Al–D stretches of AlH₂, deuterated, with 2 quanta

In AlH₂, take 2 Al–D bonds that share their Al atom (with D in place of H), and no other motion. With Δrᵢ a bond's extension and Morse parameters a = 1.4 Å⁻¹, let xᵢ = aᵢΔrᵢ ∈ ℝ, pᵢ = −i∂/∂xᵢ and yᵢ = 1 − exp(−xᵢ). Masses, angles and B3LYP/def2-TZVPP force constants, rounded, give in cm⁻¹

H = 17.6(p₁² + p₂²) − 1.15p₁p₂ + 24700(y₁² + y₂²) − 320y₁y₂.

With eigenvalues E₀ ≤ E₁ ≤ … counted by multiplicity, enclose the cluster E₃ to E₅, in which the bonds share 2 quanta. All claims are about this model, not about experiment.

Bounds, including derived ones and the highest Ritz value, are rounded outwards (lower ones down, upper ones up), and the fraction paid for each cross term is rounded up. Percentages come from the printed numbers.

Uncoupled, the Morse levels are 1318.666(v + ½) − 17.6(v + ½)². In products of those states the cluster's diagonal energies are 3841.3 for |20⟩, |02⟩; 3876.3 for |11⟩. Moving one quantum gives elements such as ⟨20|H|11⟩ = −34.3; for harmonic bonds 1 and 2 with a single quantum it would be −0.575·37.46 − 160/37.46 = −25.8, where 37.46 is √(24700/17.6). The eigenvalues of this block are the usual local-mode estimate, and are not bounds.

To count levels, pay for each cross term out of its two squares (2|ab| ≤ a² + b²). That leaves 0.967 of the pᵢ² terms and 0.993 of the yᵢ² terms, so H is at least a sum of Morse oscillators with levels 1292.179(v + ½) − 17.0192(v + ½)². It gives E₃ ≥ 3765.9, which is 40.5 too low. But it has just 6 states with at most 2 quanta, and the lowest of the others, |03⟩, proves E₆ ≥ 4955.9.

That is 1046 above the highest Ritz value in those 6 products, 3910.25, so Temple's inequality, with that Ritz vector's variance, gives E₅ ≥ 3909.27. For the other levels it would divide by spacings inside the cluster. Lehmann's method needs only the outer gap: if (H − λ)(H − 4955.9) is negative on a j-dimensional space, then E_(6−j) > λ. The table gives the distance between Lehmann's and Ritz's bounds before rounding (but with their floating-point margins), for three levels and for the widest in the cluster, which is also given relative to the cluster's spread of 103.

quanta in the basis | functions | E₀ | E₃ | E₅ | widest | widest/spread | time
≤ 2 | 6 | 0.0041 | 0.85 | 0.96 | 0.96 | 0.93% | 20 ms
≤ 4 | 15 | 9.7×10⁻⁶ | 0.10 | 0.031 | 0.10 | 0.097% | 20 ms
≤ 6 | 28 | 7.3×10⁻⁸ | 0.00041 | 0.00022 | 0.00041 | 0.00040% | 30 ms
≤ 8 | 45 | 1.9×10⁻⁸ | 3.3×10⁻⁶ | 2.4×10⁻⁶ | 3.6×10⁻⁶ | 3.5×10⁻⁶% | 30 ms

The best enclosures are 1309.69750 ≤ E₀ ≤ 1309.69751 and the following. The last column is the Ritz state's weight on products with all quanta in one bond, uncertified.

level | enclosure | block's eigenvalue | which is | weight
E₃ | [3806.42410, 3806.42412] | 3806.775 | too high | 0.67
E₄ | [3841.59668, 3841.59669] | 3841.974 | too high | 1.00
E₅ | [3909.81107, 3909.81109] | 3910.162 | too high | 0.33

The same calculation encloses the lower clusters. The lowest 2 levels of a cluster span [49.570, 49.571] with 1 quantum and [35.172, 35.173] with 2. So for these Al–D bonds the span provably shrinks from 1 to 2 quanta.

Gaps and ratios use the printed bounds unless stated. Intermediate decimals and uncertified values are each rounded from full precision.